Ground-state energy of soft matter in the plane with the contact repulsion max(0, 1 − r/1.3)^(3/2)

Identical classical particles lie in the plane at mean density 1, with the pair energy v(r) = max(0, 1 − r/1.3)^(3/2). They may coincide. Bound e₀, the infimum of the energy per particle e over all periodic configurations, with any cell and any number of particles in it.

Bounds are rounded outwards (lower ones down, upper ones up) after allowing for numerical error, which can move even a round value. Unless stated otherwise, gaps come from the printed bounds, and shares of the gap are rounded so that they add up.

Poisson summation gives, for any smooth and rapidly falling radial h,
e = [ĥ(0) − h(0)]/2 + ½ Σ n (v − h)(r) + ½ Σ m ĥ(k),
where n is the mean number of partners at distance r, m ≥ 0 is the Bragg intensity at |k| > 0 (1 for each reciprocal vector of a lattice), and transforms use exp(−2πik·x). The first term is Cohn and Kumar's bound if h ≤ v and ĥ ≥ 0. Numerically v̂(0) = 1.214, and v̂ stays above −10⁻⁵ up to k = 4.

The best trial crystal from a wider scan, and four of its rivals, with each pair on a site costing v(0) = 1. Both v and e use the unrounded r, and e covers all shells, with the tail bounded.
crystal | per site | first three r (n) on other sites | v(r) | e, at most
centred rectangular (b/a = 1.2) | 1 | 1.008 (4), 1.291 (2), 1.549 (2) | 0.106, 0.000577, 0 | 0.21316
triangular | 1 | 1.075 (6), 1.861 (6), 2.149 (6) | 0.0722, 0, 0 | 0.2167
square | 1 | 1 (4), 1.414 (4), 2 (4) | 0.111, 0, 0 | 0.2218
triangular | 2 | 1.52 (12), 2.632 (12), 3.039 (12) | 0, 0, 0 | 0.501
square | 2 | 1.414 (8), 2 (8), 2.828 (8) | 0, 0, 0 | 0.501
Thick alternating slabs of two crystals do better: centred rectangular (b/a = 1.2) with 1 per site (volume 0.98 per particle, e ≤ 0.22596) and triangular with 1 per site (volume 1.08 per particle, e ≤ 0.15881). The lever rule gives them 4/5 and 1/5 of the particles, so e₀ ≤ 0.21253.

A certificate of degree 3. With x = 0.8πr² and y = πk²/0.8, the transform takes x, x², x³ times e⁻ˣ to 1 − y, 2 − 4y + y², 6 − 18y + 9y² − y³ times 0.8^(−1) e⁻ʸ. So
h = (0.792 + 0.049x + 0.23x² − 0.0689x³) e⁻ˣ has
ĥ = 0.8^(−1) (0.8876 + 0.2712y − 0.3901y² + 0.0689y³) e⁻ʸ.
Interval arithmetic proves h ≤ v and ĥ ≥ 0. It's nearly tight at r = 0.65 (v = 0.3536, h = 0.3530), r = 1.27 (v = 0.003506, h = 0.003134) and k = 0.93 (ĥ = 0.00034). With ĥ(0) = 1.1095 it gives e₀ ≥ 0.158.

Higher degrees, verified in the same way, with the best of five widths. Gaps are relative to the upper bound. The shells (uncertified) are the first with a weight over 0.001 in the relaxed optimum, the cheapest n, m ≥ 0 that obey Poisson's formula to that degree. No configuration need have them.
degree | x/πr² | r (n) | k (m) | lower bound | gap | seconds (for that width)
3 | 0.8 | 0.652 (0.82), 1.266 (7.54) | 0.934 (4.12) | 0.1609 | 24% | 0.05
7 | 1 | 0.699 (0.97), 1.261 (6.97), 2.078 (9.42) | 0.927 (3.8), 1.684 (9.15) | 0.1705 | 20% | 0.06
15 | 0.8 | 0.699 (0.97), 1.259 (6.89), 1.973 (5.22) | 0.926 (3.77), 1.669 (8.52) | 0.1718 | 19% | 0.1
27 | 1 | 0.698 (0.97), 1.259 (6.89), 1.969 (5.1) | 0.926 (3.77), 1.668 (8.47) | 0.1718 | 19% | 0.1
41 | 1 | 0.699 (0.97), 1.259 (6.89), 1.968 (5.04) | 0.926 (3.77), 1.667 (8.42) | 0.1718 | 19% | 0.3
So 0.1718 ≤ e₀ ≤ 0.21253.

The gap, from unrounded values, shell by shell in the best trial state (within a slab, m is multiplied by its density):
crystal, per site | shell | n or m | share of gap
centred rectangular, 1 | r = 0.998 | 4 | 16.6%
centred rectangular, 1 | r = 1.278 | 2 | 0.5%
centred rectangular, 1 | k = 1.019 | 4.08 | 20.6%
centred rectangular, 1 | k = 1.304 | 2.04 | 23.3%
triangular, 1 | r = 1.117 | 6 | 5.1%
triangular, 1 | r = 1.934 | 6 | under 0.1%
triangular, 1 | k = 1.034 | 5.56 | 8.8%
triangular, 1 | k = 1.791 | 5.56 | 0.1%
The density difference between the slabs, which is intensity near k = 0, supplies 2.1%. Farther shells supply 22.9%.

The last h also proves e₀ ≥ 0.57648ρ − 0.40468 at every density ρ.

The relaxed optimum ignores that particles are indivisible. Its shells, unrounded, give the count X in a random disc of area 1.3 the variance 0.078, but an integer with that mean has at least 0.21. Averaging (X − 1)(X − 2) ≥ 0 gives Yamada's condition Σ n γ(r) ≥ 0.6, where γ is the overlap of two such windows, which ends at r = 1.287. So h + λγ ≤ v adds 0.3λ to the bound. With λ ≈ 0.70 and a new h of degree 41, 0.20891 ≤ e₀ ≤ 0.21253, which closes 91% of the gap. The first shells move to r (n) = 0.899 (2.43), 1.3 (5.19), 1.853 (2.24), 2.038 (4.08).